Choosing operators to bound the splitting between two spin states: two Fe–H σ bonds of FeH₄

FeH₄, tetrahedral at the metal. Bond lengths in Å: Fe–H4, Fe–H5 1.60. We keep 4 electrons in 4 localized RHF/def2-SVP orbitals, and freeze the other 26. Filled in the mean field: 1 = σ(Fe–H4), 2 = σ(Fe–H5). Empty: 3 = σ*(Fe–H4), 4 = σ*(Fe–H5).

Let a_p and b_p remove an up and a down electron from orbital p, and E_pq = a_p†a_q + b_p†b_q. Then H = Σ h_pq E_pq + ½ Σ (pq|rs) (E_pq E_rs − δ_qr E_ps) is defined by these rounded integrals, with h_pq = h_qp and (pq|rs) = (qp|rs) = (rs|pq). Any others are set to zero. That can drop small repulsion integrals, apart from their mean field, which we add to h. With that and the rounding, this H is only a model of the active space. Energies are in millihartree.
h11 = −1600, h22 = −1600, h33 = −1307, h44 = −1307, h12 = 1, h13 = −87, h14 = 56, h23 = 56, h24 = −87, h34 = 175
(11|11) = 551, (11|22) = 282, (11|33) = 469, (11|44) = 352, (22|22) = 551, (22|33) = 352, (22|44) = 469, (33|33) = 533, (33|44) = 449, (44|44) = 533
(12|12) = 3, (13|13) = 144, (14|14) = 11, (23|23) = 11, (24|24) = 144, (34|34) = 27
(11|12) = −8, (11|13) = −59, (11|14) = −21, (11|23) = −22, (11|24) = 76, (11|34) = −27, (22|12) = −8, (22|13) = 76, (22|14) = −22, (22|23) = −21, (22|24) = −59, (22|34) = −27, (33|12) = −18, (33|13) = 57, (33|14) = −39, (33|23) = −33, (33|24) = 113, (33|34) = −57, (44|12) = −18, (44|13) = 113, (44|14) = −33, (44|23) = −39, (44|24) = 57, (44|34) = −57
(12|13) = −10, (12|14) = 5, (12|23) = 5, (12|24) = −10, (12|34) = 8, (13|14) = −14, (13|23) = −15, (13|24) = 48, (13|34) = −36, (14|23) = 8, (14|24) = −15, (14|34) = 14, (23|24) = −14, (23|34) = 14, (24|34) = −36

Let E₁ be the lowest energy of this finite-basis H for 4 electrons with total spin 0 (sector 1), and E₂ that for 4 electrons with total spin 1 (sector 2), in the same orbitals. To bound E₂ − E₁ we need both energies from both sides. ⟨H⟩ is linear in the moments γ_pq = ⟨E_pq⟩ and Γ(pq|rs) = ⟨E_pq E_rs⟩ − δ_qr γ_ps, the spin-free one- and two-electron reduced density matrices (RDMs). As H is real, we can take the state to be real, with γ_pq = γ_qp and Γ(pq|rs) = Γ(rs|pq) = Γ(qp|sr). Minimizing ⟨H⟩ over all values of the moments that meet a chosen set of necessary conditions is a semidefinite program, and gives a lower bound (the variational 2-RDM method, or bootstrap).

Our operators are the excitations E_pq, the triplet excitations M_pq = √6 b_p†a_q, the singlet pairs S_pq = b_q a_p + b_p a_q, the triplet pairs T_pq = √6 a_q a_p, the hole pairs S† and T†, and c_p = √2 a_p and c†. The square roots only clear fractions. Averaging a state over all directions of its spin leaves γ and Γ unchanged, so we always do so, for trial states too. Then γ and Γ determine the averages of our operators' products. Normal ordering gives
⟨E_pq†E_rs⟩ = δ_pr γ_qs + Γ(qp|rs)
⟨S_pq†S_rs⟩ = Γ(pr|qs) + Γ(ps|qr)

The N-representability conditions that we impose are:
- Sum rules, two for the number of electrons and one for the total spin: in sector 1, Σ γ_pp = 4, Σ_r Γ(pq|rr) = 3γ_pq and Σ_r Γ(pr|rq) = 0, and in sector 2, Σ γ_pp = 4, Σ_r Γ(pq|rr) = 3γ_pq and Σ Γ(pq|qp) = −4.
- Box bounds: 0 ≤ γ_pp ≤ 2, 0 ≤ Γ(pp|qq) ≤ 4, and any other γ is within ±1 and Γ within ±2.
- ⟨A†A⟩ ≥ 0 for each single operator A above.
- The square O†O has ⟨O†O⟩ ≥ 0 for every real combination O of the operators in a chosen basis, so that their moment matrix ⟨A†B⟩ is positive semidefinite. It has a block for each type of operator, and the constant 1 counts as type E. Complete blocks give the P (S, T), Q (S†, T†) and G (E, M) conditions.

This H is small enough to diagonalize, so we do that first. To make a trial state for each sector, we take the main kets of its exact lowest state, and optimize and round their amplitudes. Each trial state, which we don't normalize, gives an upper bound. In its kets, pq creates the singlet pair a_p†b_q† + a_q†b_p†, pp creates a_p†b_p†, and a lone p creates a_p†.
ψ₁ = 200|11 22⟩ − 37|11 44⟩ − 37|22 33⟩ − 10|11 23⟩ + 10|11 24⟩ + 10|13 22⟩ − 10|14 22⟩ + 9|11 34⟩ + 9|22 34⟩ − 8|12 33⟩ + 8|12 34⟩ − 8|12 44⟩ + 6|33 44⟩ − 3|11 33⟩ − 3|13 24⟩ − 3|22 44⟩ + 2|14 33⟩ + 2|23 44⟩
Its energy is U₁ ≈ −4242.039, and its correlation energy, counted from its first ket, is 66. The orbitals hold 1.91, 1.91, 0.09 and 0.09 electrons.

ψ₂ = 50|11 2 4⟩ + 50|22 1 3⟩ − 36|11 2 3⟩ − 36|22 1 4⟩ − 9|11 3 4⟩ + 9|22 3 4⟩ − 6|33 2 4⟩ − 6|44 1 3⟩ − 2|13 2 4⟩ − 2|24 1 3⟩
Its energy is U₂ ≈ −4118.891, and its correlation energy, counted from the determinant of its most occupied natural orbitals, is 27. The orbitals hold 1.48, 1.48, 0.52 and 0.52 electrons. We also solve each sector with complete blocks beforehand, and use those bounds and the exact energies to decide when to stop.

Each sector's gap is its U minus its lower bound, a gain is a rise of that bound, and the window on E₂ − E₁ is the sum of the two gaps. We use one basis for both sectors. We start with these operators in the basis:
Complete blocks: M, S†, T
The bounds are then −4306.8 and −4324.5.

At each step we look for single operators or groups of up to three that would rule out either sector's minimizer, and shortlist them by cheap estimates that use the trial states. We try each candidate by solving both sectors again, and keep the one that narrows the window most per operator. Those that we show or work through are picked afterwards: the winner, the best for each sector alone, and a sample that favours the better ones. We give each with the lowest eigenvalue that its block would have at each sector's minimizer. It can gain only where that is negative. Choices are made before rounding, and ties or very near ties are broken arbitrarily. Gains, losses and computed bounds follow from the rounded gaps, so a very small gain or loss shows as zero. Moments, matrix entries, weights and other diagnostics are each rounded from unrounded values, so they can disagree in the last digits, or show as zero when small. Numbers are computed in floating point unless they are called proved. Proved bounds are rounded outwards, and their differences come from the printed numbers. By the minimizer we mean the optimal moments, taken near their analytic centre if they aren't unique.

The dual solution is a certificate: it writes ⟨H⟩ as the bound plus nonnegative terms, such as weighted squares. A term's slack is its value in ψ, so the slacks add up to the gap and show where the bound, or ψ, falls short. In a tight certificate, an operator's square can therefore have a large weight only if the operator nearly annihilates ψ. A certificate's split into squares isn't unique, so squares that we quote in different places can come from different splits.

Step 1. The gaps are 64.8 and 205.6. We try 17 candidates, and show 10.
Sector 1. Slack in each block or other part of the certificate, leaving out any that rounds to zero: M 42, S† 10, T 13.
Sector 1. Terms with most slack, taking at most one from each block: the square of M14 − M23 + 0.73 M13 − 0.73 M24 + … with weight 26 has 21; the square of T14 − T23 + 0.65 T13 − 0.65 T24 + … with weight 32 has 13.
Sector 2. Terms with most slack: the square of M14 + M23 + 0.8 M33 + 0.8 M44 + … with weight 8.4 has 49; the square of T34 + 0.58 T12 − 0.48 T14 + 0.48 T23 + … with weight 21 has 36; the square of S11† − S22† − 0.89 S13† + 0.89 S24† + … with weight 30 has 22.
The minimizer in sector 2 has Γ(14|23) = 0.78 (−0.08 in ψ₂; coefficient 16 in ⟨H⟩, counting every term with this moment), γ22 = 1.59, γ33 = 0.41, γ44 = 0.41, Γ(14|32) = 0.24, Γ(14|41) = −0.34, Γ(23|23) = −0.05 and Γ(23|32) = −0.34. For O = E14 − 0.5 E23 − 0.5 E32,
⟨O†O⟩ = [γ44 + Γ(14|41)] + 0.25[γ33 + Γ(23|32)] + 0.25[γ22 + Γ(23|32)] − Γ(14|32) − Γ(14|23) + 0.5Γ(23|23) = 0.07 + 0.02 + 0.31 − 0.24 − 0.78 − 0.03 = −0.65, against 0.35 in ψ₂.
add | eigenvalue in sector 1 | in sector 2 | gain in sector 1 | in sector 2
E12, E24, E32 | −0.0019 | −0.0015 | 0.0 | 0.1
E13, E24, E31 | −0.40 | −0.75 | 25.9 | 55.0
E13, E24, E42 | −0.40 | −0.75 | 25.9 | 55.0
E13, E42 | −0.32 | −0.57 | 15.8 | 37.5
E14, E23, E32 | 0.0030 | −0.43 | 0.0 | 24.9
E14, E32 | 0.0031 | −0.32 | 0.0 | 16.3
E23, E41 | 0.0031 | −0.32 | 0.0 | 16.3
E24, E31 | −0.32 | −0.57 | 15.8 | 37.5
E24, E31, E42 | −0.41 | −0.67 | 30.4 | 49.5
S11, S12, S33 | −0.00053 | −0.22 | 0.0 | 9.9
We keep E13, E24 and E31.

Step 2. The gaps are 38.9 and 150.6. We try 22 candidates, and show 7.
Sector 1. Slack by part: E 17.0, M 15.5, S† 5.3, T 1.1.
Sector 1. Terms with most slack: the square of E24 + 0.82 E13 + 0.47 E31 with weight 60 has 17; the square of M44 + 0.98 M43 + 0.97 M24 − 0.67 M14 + … with weight 15 has 6.
The minimizer in sector 2 has Γ(13|34) = 0.31 (0.08 in ψ₂; coefficient −72 in ⟨H⟩), Γ(13|24) = −0.46 (0.00 in ψ₂; coefficient 96 in ⟨H⟩), Γ(34|43) = −0.41 (−0.03 in ψ₂; coefficient 27 in ⟨H⟩), γ22 = 1.56, γ23 = 0.18, γ33 = 0.41, Γ(13|31) = −0.34, Γ(24|42) = −0.27 and Γ(24|43) = 0.38. For O = E43 − 0.9 E13 − 0.5 E42,
⟨O†O⟩ = [γ33 + Γ(34|43)] + 0.81[γ33 + Γ(13|31)] + 0.25[γ22 + Γ(24|42)] − 1.8Γ(13|34) − [γ23 + Γ(24|43)] + 0.9Γ(13|24) = 0.00 + 0.06 + 0.32 − 0.56 − 0.56 − 0.41 = −1.15, against 0.61 in ψ₂.
add | eigenvalue 1 | eigenvalue 2 | gain 1 | gain 2
E11 | −0.054 | −0.048 | 4.3 | 1.5
E33 | −0.016 | −0.29 | 1.5 | 8.5
E33, E42, E43 | −0.24 | −0.75 | 21.5 | 53.1
E34 | −0.016 | −0.55 | 1.5 | 26.2
E42 | −0.22 | −0.19 | 17.9 | 13.3
E42, E43 | −0.23 | −0.60 | 20.1 | 44.1
S22, S44 | −0.037 | −0.20 | 0.6 | 7.8
We keep E42 and E43. The new certificate in sector 2 has E42 in the square of E13 + 0.91 E24 − 0.9 E43 + 0.55 E42 + …, with weight 46, and its cross terms with E42 supply 51 of the coefficient 96 of Γ(13|24) in ⟨H⟩.

Step 3. The gaps are 18.77 and 106.5. We try 20 candidates, and show 9.
The minimizer in sector 2 has Γ(34|43) = −0.37 (−0.03 in ψ₂; coefficient 27 in ⟨H⟩), Γ(24|43) = 0.21 (0.08 in ψ₂; coefficient −72 in ⟨H⟩), γ44 = 0.40 (0.52 in ψ₂), γ22 = 1.59, γ24 = 0.07, Γ(22|22) = 1.25, Γ(22|24) = 0.09, Γ(22|34) = −0.45 and Γ(24|42) = −0.30. For O = E34 − 0.8 E24 + 0.2 E22,
⟨O†O⟩ = [γ44 + Γ(34|43)] + 0.64[γ44 + Γ(24|42)] + 0.04[γ22 + Γ(22|22)] − 1.6Γ(24|43) + 0.4Γ(22|34) − 0.32[γ24 + Γ(22|24)] = 0.03 + 0.06 + 0.11 − 0.34 − 0.18 − 0.05 = −0.37, against 0.23 in ψ₂.
add | eigenvalue 1 | eigenvalue 2 | gain 1 | gain 2
E11 | −0.063 | −0.11 | 4.74 | 5.3
E12 | −0.0063 | −0.042 | 0.62 | 0.9
E14 | −0.014 | −0.15 | 0.75 | 3.6
E21 | −0.00049 | −0.16 | 0.02 | 3.6
E22 | −0.063 | −0.11 | 4.82 | 5.0
E22, E34 | −0.080 | −0.37 | 6.70 | 20.3
E34 | −0.016 | −0.23 | 1.60 | 9.1
S12, S22, S44 | −0.067 | −0.13 | 1.55 | 4.3
S22, S44 | −0.049 | −0.10 | 0.92 | 3.6
We keep E22 and E34.

Step 4. The gaps are 12.07 and 86.2. We try 18 candidates, and show 5.
Sector 2. Terms with most slack: the square of M34 + 0.94 M43 − 0.6 M23 − 0.58 M22 + … with weight 10 has 31; the square of E24 + 0.9 E13 − 0.67 E43 − 0.58 E34 + … with weight 54 has 15; the square of S13† − 0.74 S24† − 0.3 S14† − 0.23 S11† + … with weight 64 has 11.
The minimizer in sector 1 has Γ(33|44) = 0.10 (0.02 in ψ₁) and Γ(22|33) = 0.190 (0.158 in ψ₁). For A = E33, B = E44, C = E11 and D = E22,
⟨A†A⟩ = γ33 + Γ(33|33) = 0.183
⟨A†B⟩ = Γ(33|44) = 0.099, ⟨B†B⟩ = γ44 + Γ(44|44) = 0.179
⟨A†C⟩ = Γ(11|33) = 0.045, ⟨B†C⟩ = Γ(11|44) = 0.185, ⟨C†C⟩ = γ11 + Γ(11|11) = 3.71
⟨A†D⟩ = Γ(22|33) = 0.190, ⟨B†D⟩ = Γ(22|44) = 0.044, ⟨C†D⟩ = Γ(11|22) = 3.548, ⟨D†D⟩ = γ22 + Γ(22|22) = 3.71
So O = A − B + 0.8C − 0.8D has ⟨O†O⟩ = −0.086, against 0.087 in ψ₁.
add | eigenvalue 1 | eigenvalue 2 | gain 1 | gain 2
E11, E33, E44 | −0.050 | −0.29 | 5.10 | 25.4
E12 | −0.0059 | −0.27 | 0.32 | 9.3
E12, E14, E33 | −0.014 | −0.49 | 1.02 | 27.9
E21 | −0.0030 | −0.28 | 0.14 | 6.6
S22, S44 | −0.053 | −0.10 | 0.73 | 3.2
We keep E11, E33 and E44.

Step 5. The gaps are 6.97 and 60.8. We try 12 candidates, and show 8.
The minimizer in sector 2 has Γ(14|43) = −0.29 (0.07 in ψ₂; coefficient 28 in ⟨H⟩), γ44 = 0.47, Γ(14|41) = −0.47 and Γ(34|43) = −0.13. For O = E14 + 0.6 E34,
⟨O†O⟩ = [γ44 + Γ(14|41)] + 0.36[γ44 + Γ(34|43)] + 1.2Γ(14|43) = 0.00 + 0.12 − 0.35 = −0.23, against 0.28 in ψ₂.
add | eigenvalue 1 | eigenvalue 2 | gain 1 | gain 2
E12 | −0.0036 | −0.39 | 0.17 | 17.7
E14 | −0.0034 | −0.41 | 0.09 | 17.9
E21 | −0.0036 | −0.39 | 0.17 | 17.7
E23 | −0.0034 | −0.41 | 0.09 | 17.9
E32 | −0.013 | −0.23 | 1.87 | 10.3
E41 | −0.013 | −0.23 | 1.87 | 10.3
S23, S33, S34 | 0.023 | −0.35 | 0.00 | 9.7
T12†, T13†, T24† | 0.0004 | −0.70 | 0.00 | 7.9
We keep E14, which moves an electron from σ*(Fe–H5) to σ(Fe–H4).

Step 6. The gaps are 6.88 and 42.9. We try 11 candidates, and show 9.
The minimizer in sector 2 has Γ(13|32) = 0.18 (0.01 in ψ₂; coefficient −30 in ⟨H⟩), γ33 = 0.49, Γ(13|31) = −0.45 and Γ(23|32) = −0.49. For O = E23 − 0.9 E13,
⟨O†O⟩ = [γ33 + Γ(23|32)] + 0.81[γ33 + Γ(13|31)] − 1.8Γ(13|32) = 0.00 + 0.03 − 0.32 = −0.29, against 0.022 in ψ₂.
add | eigenvalue 1 | eigenvalue 2 | gain 1 | gain 2
E12 | −0.0025 | −0.37 | 0.12 | 16.4
E21 | −0.0052 | −0.15 | 0.31 | 6.4
E23 | −0.0063 | −0.39 | 0.24 | 18.9
E32 | −0.012 | −0.20 | 1.79 | 11.1
E41 | −0.014 | −0.016 | 1.93 | 1.6
S12, S22, S44 | −0.022 | 0.039 | 0.40 | 0.0
S14, S24, S34 | −0.0068 | −0.31 | 0.06 | 10.8
S24, S33, S34 | 0.0088 | −0.31 | 0.00 | 9.3
T12†, T13†, T23† | 0.0068 | −0.47 | 0.00 | 6.5
We keep E23, which moves an electron from σ*(Fe–H4) to σ(Fe–H5).

Step 7. The gaps are 6.64 and 23.97. We try 11 candidates, and show 9.
The minimizer in sector 2 has γ14 = 0.05 (−0.07 in ψ₂; coefficient 112 in ⟨H⟩) and γ23 = 0.05 (−0.07 in ψ₂; coefficient 112 in ⟨H⟩). For A = E24, B = E21, C = E23 and D = E22,
⟨A†A⟩ = γ44 + Γ(24|42) = 0.04
⟨A†B⟩ = γ14 + Γ(12|24) = 0.09, ⟨B†B⟩ = γ11 + Γ(12|21) = 0.42
⟨A†C⟩ = γ34 + Γ(23|42) = 0.00, ⟨B†C⟩ = γ13 + Γ(12|23) = −0.05, ⟨C†C⟩ = γ33 + Γ(23|32) = 0.03
⟨A†D⟩ = γ24 + Γ(22|24) = −0.14, ⟨B†D⟩ = γ12 + Γ(12|22) = 0.86, ⟨C†D⟩ = γ23 + Γ(22|23) = 0.15, ⟨D†D⟩ = γ22 + Γ(22|22) = 2.50
So O = A − 0.9B − 0.8C + 0.4D has ⟨O†O⟩ = −0.26, against 0.15 in ψ₂.
add | eigenvalue 1 | eigenvalue 2 | gain 1 | gain 2
E12 | −0.0053 | −0.15 | 0.21 | 7.05
E21 | −0.0053 | −0.15 | 0.21 | 7.05
E32 | −0.012 | −0.065 | 1.71 | 3.49
E32, E41 | −0.019 | −0.14 | 3.34 | 8.31
E41 | −0.012 | −0.065 | 1.71 | 3.49
S12, S22, S44 | −0.017 | −0.061 | 0.25 | 0.33
S22, S33, S44 | 0.0074 | −0.12 | 0.00 | 0.39
S23, S24 | 0.014 | −0.016 | 0.00 | 0.12
S33, S44 | 0.13 | −0.10 | 0.00 | 0.24
We keep E12, which moves an electron from σ(Fe–H5) to σ(Fe–H4). To see why E12 and E11 go together, note that E12|22 1 4⟩ = −0.5 E11|11 2 4⟩. These kets have amplitudes −36 and 50 in ψ₂, so they cancel in E12 − 0.36 E11. Its square averages to 0.17 in ψ₂, against 0.51 for E12 alone. The new certificate in sector 2 has E12 in the square of E43 − 0.99 E13 + 0.97 E14 − 0.7 E33 + 0.65 E12 + …, with weight 31, and its cross terms with E12 supply −28 of the coefficient −36 of Γ(12|33) in ⟨H⟩.

Step 8. The gaps are 6.43 and 16.92. We try 9 candidates, and show 6.
Sector 2. Slack by part: E 12.4, M 0.7, S† 3.8.
Sector 2. Terms with most slack: the square of E13 + 0.88 E24 − 0.49 E34 − 0.42 E43 + … with weight 94 has 7.8; the square of S11† − 0.48 S12† + 0.47 S23† − 0.45 S13† + … with weight 38 has 1.8.
The minimizer in sector 1 has Γ(14|24) = 0.098 (0.069 in ψ₁; coefficient −30 in ⟨H⟩), Γ(24|24) = −0.354 (−0.342 in ψ₁; coefficient 144 in ⟨H⟩), Γ(11|22) = 3.61, Γ(12|21) = −1.78, Γ(12|22) = 0.04, Γ(22|22) = 1.86 and Γ(44|44) = 0.0730. For O = S44 + 0.2 S22 − 0.1 S12,
⟨O†O⟩ = 2Γ(44|44) + 0.08Γ(22|22) + 0.01[Γ(11|22) + Γ(12|21)] + 0.8Γ(24|24) − 0.4Γ(14|24) − 0.08Γ(12|22) = 0.1460 + 0.1488 + 0.0183 − 0.2832 − 0.0392 − 0.0032 = −0.0125, against 0.0045 in ψ₁.
add | eigenvalue 1 | eigenvalue 2 | gain 1 | gain 2
E21 | −0.0076 | −0.057 | 0.42 | 2.49
E41 | −0.012 | −0.054 | 1.78 | 3.52
S11, S33, S44 | 0.0087 | −0.12 | 0.00 | 0.77
S12, S22, S44 | −0.012 | −0.069 | 0.18 | 0.45
S13, S14 | 0.014 | −0.034 | 0.00 | 0.76
S33, S34 | 0.028 | −0.055 | 0.00 | 1.16
We keep E41, which moves an electron from σ(Fe–H4) to σ*(Fe–H5).

Step 9. The gaps are 4.65 and 13.40. We try 8 candidates, and show 6.
Sector 1. The off-diagonal moments that lower the minimizer's energy most, relative to ψ₁, are Γ(13|24) = −0.17 (−0.13 in ψ₁; coefficient 96 in ⟨H⟩), Γ(13|44) = −0.027 (−0.013 in ψ₁; coefficient 226 in ⟨H⟩), Γ(24|33) = −0.023 (−0.013 in ψ₁; coefficient 226 in ⟨H⟩) and Γ(13|13) = −0.355 (−0.342 in ψ₁; coefficient 144 in ⟨H⟩).
The minimizer in sector 1 has Γ(24|24) = −0.3543 (−0.342 in ψ₁; coefficient 144 in ⟨H⟩), Γ(14|24) = 0.0764 (0.069 in ψ₁; coefficient −30 in ⟨H⟩), Γ(11|22) = 3.62, Γ(12|21) = −1.79, Γ(12|22) = 0.034, Γ(22|22) = 1.866 and Γ(44|44) = 0.0735. For O = S44 + 0.2 S22 − 0.1 S12,
⟨O†O⟩ = 2Γ(44|44) + 0.08Γ(22|22) + 0.01[Γ(11|22) + Γ(12|21)] + 0.8Γ(24|24) − 0.4Γ(14|24) − 0.08Γ(12|22) = 0.1470 + 0.1493 + 0.0183 − 0.2834 − 0.0306 − 0.0027 = −0.0021, against 0.0045 in ψ₁.
add | eigenvalue 1 | eigenvalue 2 | gain 1 | gain 2
E32 | −0.012 | −0.055 | 1.51 | 3.29
S11, S12, S33 | −0.0056 | −0.090 | 0.05 | 0.84
S11, S33, S44 | 0.010 | −0.12 | 0.00 | 0.83
S12, S22, S44 | −0.0023 | −0.023 | 0.01 | 0.05
S33, S34 | 0.026 | −0.060 | 0.00 | 1.11
S33, S34, S44 | 0.013 | −0.14 | 0.00 | 2.58
We keep E32, which moves an electron from σ(Fe–H5) to σ*(Fe–H4).

Step 10. The gaps are 3.14 and 10.11. We try 7 candidates, and show 4.
Sector 1. Off the diagonal, the energy is lowered most by Γ(13|24) = −0.158 (−0.128 in ψ₁; coefficient 96 in ⟨H⟩), Γ(13|44) = −0.024 (−0.013 in ψ₁; coefficient 226 in ⟨H⟩), Γ(24|33) = −0.023 (−0.013 in ψ₁; coefficient 226 in ⟨H⟩) and Γ(13|13) = −0.356 (−0.342 in ψ₁; coefficient 144 in ⟨H⟩).
Sector 2. Slack by part: E 7.1, M 0.4, S† 2.6.
Sector 2. Terms with most slack: the square of E34 + 0.54 E43 − 0.5 E44 − 0.49 E13 + … with weight 48 has 2.9; the square of S11† + 0.52 S23† − 0.41 S24† + 0.29 S12† + … with weight 52 has 1.4.
The minimizer in sector 2 has γ33 = 0.48 (0.52 in ψ₂) and γ23 = −0.02 (−0.07 in ψ₂; coefficient 112 in ⟨H⟩). For A = E23, B = E21, C = E22 and D = E11,
⟨A†A⟩ = γ33 + Γ(23|32) = 0.0107
⟨A†B⟩ = γ13 + Γ(12|23) = −0.032, ⟨B†B⟩ = γ11 + Γ(12|21) = 0.408
⟨A†C⟩ = γ23 + Γ(22|23) = −0.003, ⟨B†C⟩ = γ12 + Γ(12|22) = 0.746, ⟨C†C⟩ = γ22 + Γ(22|22) = 2.53
⟨A†D⟩ = Γ(11|23) = −0.052, ⟨B†D⟩ = Γ(11|12) = 0.374, ⟨C†D⟩ = Γ(11|22) = 2.143, ⟨D†D⟩ = γ11 + Γ(11|11) = 2.61
So O = A + 0.4B − 0.3C + 0.2D has ⟨O†O⟩ = −0.013, against 0.019 in ψ₂.
add | eigenvalue 1 | eigenvalue 2 | gain 1 | gain 2
E21 | −0.0082 | −0.046 | 0.40 | 2.25
S11, S12, S33 | −0.0016 | −0.050 | 0.00 | 0.32
S13, S14 | 0.011 | −0.053 | 0.00 | 1.20
S33, S34 | 0.025 | −0.073 | 0.00 | 1.45
We keep E21, which moves an electron from σ(Fe–H4) to σ(Fe–H5). Note that E21|11 2 3⟩ = −0.5 E22|22 1 3⟩. These kets have amplitudes −36 and 50 in ψ₂, so they cancel in E21 − 0.36 E22. Its square averages to 0.17 in ψ₂, against 0.51 for E21 alone. The new certificate in sector 2 has E21 in the square of E23 + 0.73 E34 + 0.69 E11 + 0.6 E21 − 0.53 E44 − 0.42 E22 + …, with weight 33, and its cross terms with E21 supply −21 of the coefficient −36 of Γ(12|44) in ⟨H⟩.

Step 11. The gaps are 2.735 and 7.86. We try 10 candidates, and show 4.
The minimizer in sector 2 has Γ(34|34) = −0.05 (0.00 in ψ₂; coefficient 27 in ⟨H⟩), Γ(33|34) = 0.04 (0.00 in ψ₂; coefficient −114 in ⟨H⟩), Γ(34|44) = 0.04 (0.00 in ψ₂; coefficient −114 in ⟨H⟩), Γ(33|33) = 0, Γ(33|44) = 0.13, Γ(34|43) = −0.07 and Γ(44|44) = 0. For O = S33 + S44 − 0.8 S34,
⟨O†O⟩ = 2Γ(33|33) + 2Γ(44|44) + 0.64[Γ(33|44) + Γ(34|43)] + 4Γ(34|34) − 3.2Γ(33|34) − 3.2Γ(34|44) = 0.00 + 0.00 + 0.04 − 0.20 − 0.13 − 0.13 = −0.42, against 0.043 in ψ₂.
add | eigenvalue 1 | eigenvalue 2 | gain 1 | gain 2
S12, S33 | 0.14 | −0.0051 | 0.000 | 0.01
S22, S33, S44 | 0.013 | −0.12 | 0.000 | 0.62
S23, S24 | 0.012 | −0.030 | 0.000 | 0.49
S33, S34, S44 | 0.010 | −0.17 | 0.000 | 2.54
We keep S33, S34 and S44.

With 19 operators added, the gaps are 2.735 and 5.32. We stop here to keep the program small. Complete blocks would leave 2.055 and 4.17. This is what each of the earlier choices is now worth:
operators | loss in sector 1 if removed | in sector 2
E13, E24, E31 | 62.1 | 125.2
E42, E43 | 20.47 | 39.6
E22, E34 | 5.07 | 28.2
E11, E33, E44 | 6.16 | 36.5
E14 | 0.207 | 3.96
E23 | 0.207 | 3.96
E12 | 0.40 | 0.75
E41 | 1.38 | 3.65
E32 | 1.38 | 3.65
E21 | 0.40 | 0.75

The sum-of-squares certificate for the conditions that we chose, rounded to rational numbers and verified in exact arithmetic, proves E₁ ≥ −4244.774. These are some of its main squares:
weight | operator | slack
181 | E13 + 0.32 E44 − 0.22 E11 − 0.21 E34 + … | 0.66
174 | E24 + 0.36 E33 − 0.26 E22 − 0.22 E43 + … | 0.52
54 | S11† − 0.5 S13† + 0.17 S33† + 0.11 S14† + … | 0.14
26 | E11 − E22 − 0.95 E44 + 0.95 E33 + … | 0.18
Since E13 puts an electron into the nearly full σ(Fe–H4), it nearly annihilates ψ₁, and its square averages to only 0.088 there.
Since E24 puts an electron into the nearly full σ(Fe–H5), it nearly annihilates ψ₁, and its square averages to only 0.088 there.
Note that S11†|22 33⟩ = S33†|11 22⟩. These kets have amplitudes −37 and 200 in ψ₁, so they cancel in S11† + 0.18 S33†. Its square averages to 0.018 in ψ₁, against 0.14 for S11† alone.

The sum-of-squares certificate for the conditions that we chose, rounded to rational numbers and verified in exact arithmetic, proves E₂ ≥ −4124.22. These are some of its main squares:
weight | operator | slack
150 | E24 + 0.25 E42 − 0.25 E43 − 0.19 E34 + … | 0.6
145 | E13 + 0.24 E31 − 0.22 E34 − 0.16 E11 + … | 0.6
80 | S11† − 0.69 S13† + 0.23 S14† + 0.2 S33† + … | 0.4
80 | S22† − 0.69 S24† + 0.23 S23† + 0.2 S44† + … | 0.4
Note that S11†|22 3 4⟩ = −2 S13†|22 1 4⟩. These kets have amplitudes 9 and −36 in ψ₂, so they cancel in S11† − 0.5 S13†. Its square averages to 0.028 in ψ₂, against 0.060 for S11† alone.

With the trial states, we have proved −4244.78 ≤ E₁ ≤ −4242.03 and −4124.22 ≤ E₂ ≤ −4118.89, and so 117.81 ≤ E₂ − E₁ ≤ 125.89. In particular, sector 1 is the lower. This holds for this rounded H, and is not a bound for the real molecule. Our earlier diagonalization gave E₂ − E₁ ≈ 123.30.